A spin glass with unequal bonds on the diamond lattice, repeating every 16 sites

The infinite diamond lattice has sites (0,0,0), (1,1,1), repeated with periods (2,2,0), (2,0,2) and (0,2,2), with metric R² = x² + y² + z². Spins σ = ±1 have H = −Σ J σσ′, with bonds on the pairs at R² = 3. The couplings have periods (4,4,0), (4,0,4) and (0,4,4). A cell's sites are a (0,0,0), b (2,2,0), c (1,1,1), d (3,3,1), e (2,0,2), f (0,2,2), g (4,2,2), h (2,4,2), i (3,1,3), j (1,3,3), k (5,3,3), l (3,5,3), m (2,2,4), n (4,4,4), o (3,3,5), p (5,5,5). Two letters name a bond, which may cross into the next cell. Unless listed, J = 1.

Sample 1: J = −1 on aj, dh, ei, eo, fl, gi, hj, hl, ln, mo, np; J = −2 on ai, dg, gk, gp, no; J = −3 on bl, cf, ek, kn, mp; J = 3 on ac, ad, bc, ce.
Sample 2: J = −1 on ac, ad, fo; J = 2 on ek, hp, im, no; J = −3 on dg; J = 3 on bd, bk, ei, fj, fl, gi, hj, jm.
Sample 3: J = −1 on ai, ei, gi, gp, mp, no; J = −2 on dg; J = 2 on ce, dh, fj, hp, jm, kn; J = −3 on ac; J = 3 on eo, fl, hj, ln, np.
Sample 4: J = −1 on bc, cf, ei, fj, im; J = −2 on gp; J = 2 on ai, bl, dh, ek, eo, fo, mo, mp; J = −3 on hj; J = 3 on ac, bd, bk, fl, gi, gk, hp, jm.

Bound each sample's ground-state energy per cell, E₀, over all configurations of the infinite lattice.

Per cell, E = −S + 2W, where S is the sum of the strengths |J|, and W is that sum over the broken (positive) terms. A loop with a negative product of J is frustrated: it must break a bond. If such loops are weighted so that those through each term add to at most its strength, their total weight is at most W. Those tried here repeat no letter, and loops must close in the infinite lattice.

Sample 1 has S = 55. Its shortest candidates have 6 terms (acbkgi, acekgd, aceomj, acfomi, adbkei, adblfj, adhpmi, aigphj, bceigd, bcfjhd, bcfonk, bdgpnl, bdhpnk, ceknlf, eimpnk, fjhpno, gimonk, hjmonl), and the best weights give W ≥ 13/2. Breaking im in every cell and aj, bd, bk, ce, fo, gk, hj, ln in 1/2 of the cells would pay for these, but gives aceompgd only 1/2 of a break. Allowing up to 8 terms (42 candidates) gives 7.
The certificate puts weight 1 on aceomj, acekgd, bcfjhd, bcfonk, ceknlf, eimpnk, acblhpgi. So E₀ ≥ −55 + 2·7 = −41.
Setting σ = −1 only on a, b, c, e, g, h, n, and reversing all spins with each step of (4,4,0), breaks bd, bk, ek, hp, mo, so W = 7 and E₀ = −41. The shortest loops proved 93% of W. A ground state can break terms with spare strength only at zero density, and here these are ad, ai, bl, dg, gk, gp, mp, no.

Sample 2 has S = 54. Its shortest candidates have 6 terms (acbkgi, acblhj, acekgd, aceomj, adbkei, adblfj, adhpmi, aieofj, bceigd, bcfonk, bdgpnl, bkeofl, dgimjh, dgknlh, fjhpno, flhpmo), and the best weights give W ≥ 5. Breaking ai, bl, ce, dh, fo in every cell would pay for these, but gives acflnkgd no break. Allowing up to 8 terms (44 candidates) gives 6.
The certificate puts weight 1 on aceomj, adbkei, dgknlh, fjhpno, bdgpmjfl, bcfjmigd. So E₀ ≥ −54 + 2·6 = −42.
Setting σ = +1 on the whole cell breaks ac, ad, dg, fo, so W = 6 and E₀ = −42. The shortest loops proved 83% of W. Strength is spare on bk, ei, ek, fl, gi, hj, hp, im, no.

Sample 3 has S = 51. Its shortest candidates have 6 terms (acbkgi, acblhj, aceomj, acflhd, adgpmj, aigphj, bceigd, bceonl, bcfonk, bkgphl, ceimjf, dgknlh, fjhpno, fjmpnl, flhpmo, hjmonl), and the best weights give W ≥ 5.
The certificate puts weight 1 on aigphj, bceonl, ceimjf, dgknlh, fjmpnl. So E₀ ≥ −51 + 2·5 = −41.
Setting σ = −1 only on c, e, f, g, k, l, n, p, and reversing all spins with each step of (4,0,4) or (0,4,4), breaks aj, bc, fj, hl, so W = 5 and E₀ = −41. Strength is spare on ac, ad, bd, bk, dg, dh, ek, eo, fl, fo, hj, hp, kn, mo, np.

Sample 4 has S = 59. Its shortest candidates have 6 terms (acbkgi, acflhd, adbkei, adblfj, adgpmj, adhpmi, bceonl, bdgpnl, bkgphl, ceknlf, ekgpmo, fjmpnl, gimonk, hjmonl), and the best weights give W ≥ 5.
The certificate puts weight 1 on acbkgi, adbkei, bkgphl, ekgpmo, fjmpnl. So E₀ ≥ −59 + 2·5 = −49.
Setting σ = −1 only on b, d, f, g, h, i, l, and reversing all spins with each step of (4,0,4), breaks ad, gk, ln, so W = 5 and E₀ = −49. Strength is spare on ac, aj, bd, bl, ce, cf, dg, dh, eo, fl, fo, gi, hj, hp, im, jm, kn, mo, no.

All this took 0.8 s.